Is there a bond in the 6hδ state of an electron and the charges 1.2 and 1?

An electron in ℝ³ has H = −½Δ − 1.2/r_A − 1/r_B in atomic units, with A and B fixed R apart. In ξ = (r_A+r_B)/R and η = (r_B−r_A)/R, the level that becomes 6h in the united atom, 6hδ, has axial angular momentum m = 2, no node in ξ and 3 nodes in η. With its energy E(R), does W = E + 1.2/R have a well, or dip under its limit at infinite R?

Bounds are rounded outwards (lower ones down, upper ones up), with the well's depth rounded down and distances after "good to" up. The percentage comes from the printed numbers.

3dδ, 4fδ, 5gδ and 6hδ never cross, so at large R they end at −2/25 (n = 3 on A), −1/18 (n = 3 on B), −9/200 (n = 4 on A) and −1/32 (n = 4 on B), 6hδ with parabolic numbers n₁ = 0, n₂ = 1. There W ≈ −1/32 − 36/(5R²) + 432/(5R³) (uncertified), which attracts at long range through the n = 4 state's dipole in the field of charge 1.2.

With E = −2p²/R², 2r_Ar_B(H−E) is the sum of X = −∂(ξ²−1)∂ + 4/(ξ²−1) + p²(ξ²−1) − 2.2Rξ on ξ > 1 and Y = −∂(1−η²)∂ + 4/(1−η²) + p²(1−η²) − 0.2Rη on |η| < 1. X's lowest eigenvalue α and Y's fourth β grow with p and cancel at the level, so 6hδ lies above a trial energy exactly when α + β > 0 there. On Laguerre and Legendre series, X and Y are diagonal plus a sum of squares. Dropping the squares beyond a cut gives exact floors under α and β, and zeroing the coefficients beyond it gives ceilings.
An uncertified scan of the curve suggests three distances, and their energies the trial value W = −0.035, where p² = 0.6R + 0.0175R²:
R = 30, p² ≈ 33.750: α ≥ −47.1 and β ≥ 49.7, so α + β ≥ 2.6.
R = 40, p² ≈ 52.000: α ≤ −61.9 and β ≤ 61.7, so α + β ≤ −0.2.
R = 50, p² ≈ 73.750: α ≥ −76.6 and β ≥ 76.9, so α + β ≥ 0.3.
So W is under −0.035 at 40 but above it at 30 and 50, and has a minimum between. Shorter cuts at N Laguerre and L Legendre terms show how many that takes:
N | L | W(30) ≥ | W(40) ≤ | W(50) ≥ | well? | time
2 | 5 | −0.04400 | −0.03150 | −0.06113 | undecided | 9 ms
2 | 7 | −0.03486 | −0.03480 | −0.04244 | undecided | 9 ms
2 | 9 | −0.03221 | −0.03516 | −0.03595 | undecided | 9 ms
3 | 11 | −0.03101 | −0.03526 | −0.03472 | yes | 9 ms

Closer triples narrow it. W(42) is at least 9.2×10⁻⁵ under W(40) and 4.8×10⁻⁵ under W(44). W(42.2) is at least 8.3×10⁻⁷ under W(42) and 5.3×10⁻⁷ under W(42.4). W(42.22) is at least 7.2×10⁻⁹ under W(42.2) and 6.3×10⁻⁹ under W(42.24). So a minimum lies within 0.02 of 42.22, where W ≤ −0.03536.

Here are more enclosures along 6hδ. The kinetic energy T, and W's slope, which the virial theorem gives as −(W+T)/R from unrounded values, are uncertified.
R | E | W + 1/32 | T | slope
25 | [−0.0727, −0.0726] | [0.0065, 0.0067] | 0.0673 | −0.0017
34 | [−0.06898, −0.06897] | [−0.00244, −0.00242] | 0.0500 | −0.00048
42 | [−0.06394, −0.06393] | [−0.00412, −0.00410] | 0.0357 | −8×10⁻⁶
53 | [−0.05694, −0.05693] | [−0.00305, −0.00303] | 0.0272 | 0.00013
68 | [−0.05050, −0.05049] | [−0.00161, −0.00159] | 0.0289 | 5.8×10⁻⁵
110 | [−0.04273, −0.04272] | [−0.00058, −0.00056] | 0.0307 | 1.0×10⁻⁵
150 | [−0.03956, −0.03955] | [−0.00031, −0.00030] | 0.0310 | 4.0×10⁻⁶

To cover the gaps between these points, note that the product RE falls as R grows, with slope −T. So a floor under E at R keeps W ≥ −0.039 inwards as far as (RE + 1.2)/(−0.039):
E(150) ≥ −0.0396 gives RW ≥ −4.74, good to 122.
E(122) ≥ −0.0416 gives RW ≥ −3.8752, good to 100.
E(100) ≥ −0.044 gives RW ≥ −3.2, good to 83.
E(83) ≥ −0.0468 gives RW ≥ −2.6844, good to 69.
E(69) ≥ −0.0502 gives RW ≥ −2.2638, good to 59.
E(59) ≥ −0.0539 gives RW ≥ −1.9801, good to 50.8.
E(50.8) ≥ −0.0583 gives RW ≥ −1.76164, good to 45.2.
E(45.2) ≥ −0.0618 gives RW ≥ −1.59336, good to 40.9.
E(40.9) ≥ −0.0647 gives RW ≥ −1.44623, good to 37.1.
E(37.1) ≥ −0.0672 gives RW ≥ −1.29312, good to 33.2.
E(33.2) ≥ −0.0695 gives RW ≥ −1.1074, good to 28.4.
E(28.4) ≥ −0.0717 gives RW ≥ −0.83628, good to 21.5.
E(21.5) ≥ −0.0731 gives RW ≥ −0.37165, good to 10.
E(10) ≥ −0.0696 gives RW ≥ 0.504, good to 0.
That is 14 steps. W ≥ −0.036 takes 33 steps (0.4 s). W ≥ −0.03545 takes 80 steps (0.8 s).

So the least W for R ≤ 150 is in [−0.03545, −0.03536], a gap of 2.2% of the depth 0.00411 that comes next. 6hδ is bound by at least 0.00411 hartree (0.11 eV) against −1/32. Multiplying both charges by t, at R/t, multiplies E by t² and the repulsion by t³, so it stays bound for t < 1 + 0.00411×42.22/1.2, which is at least 1.14.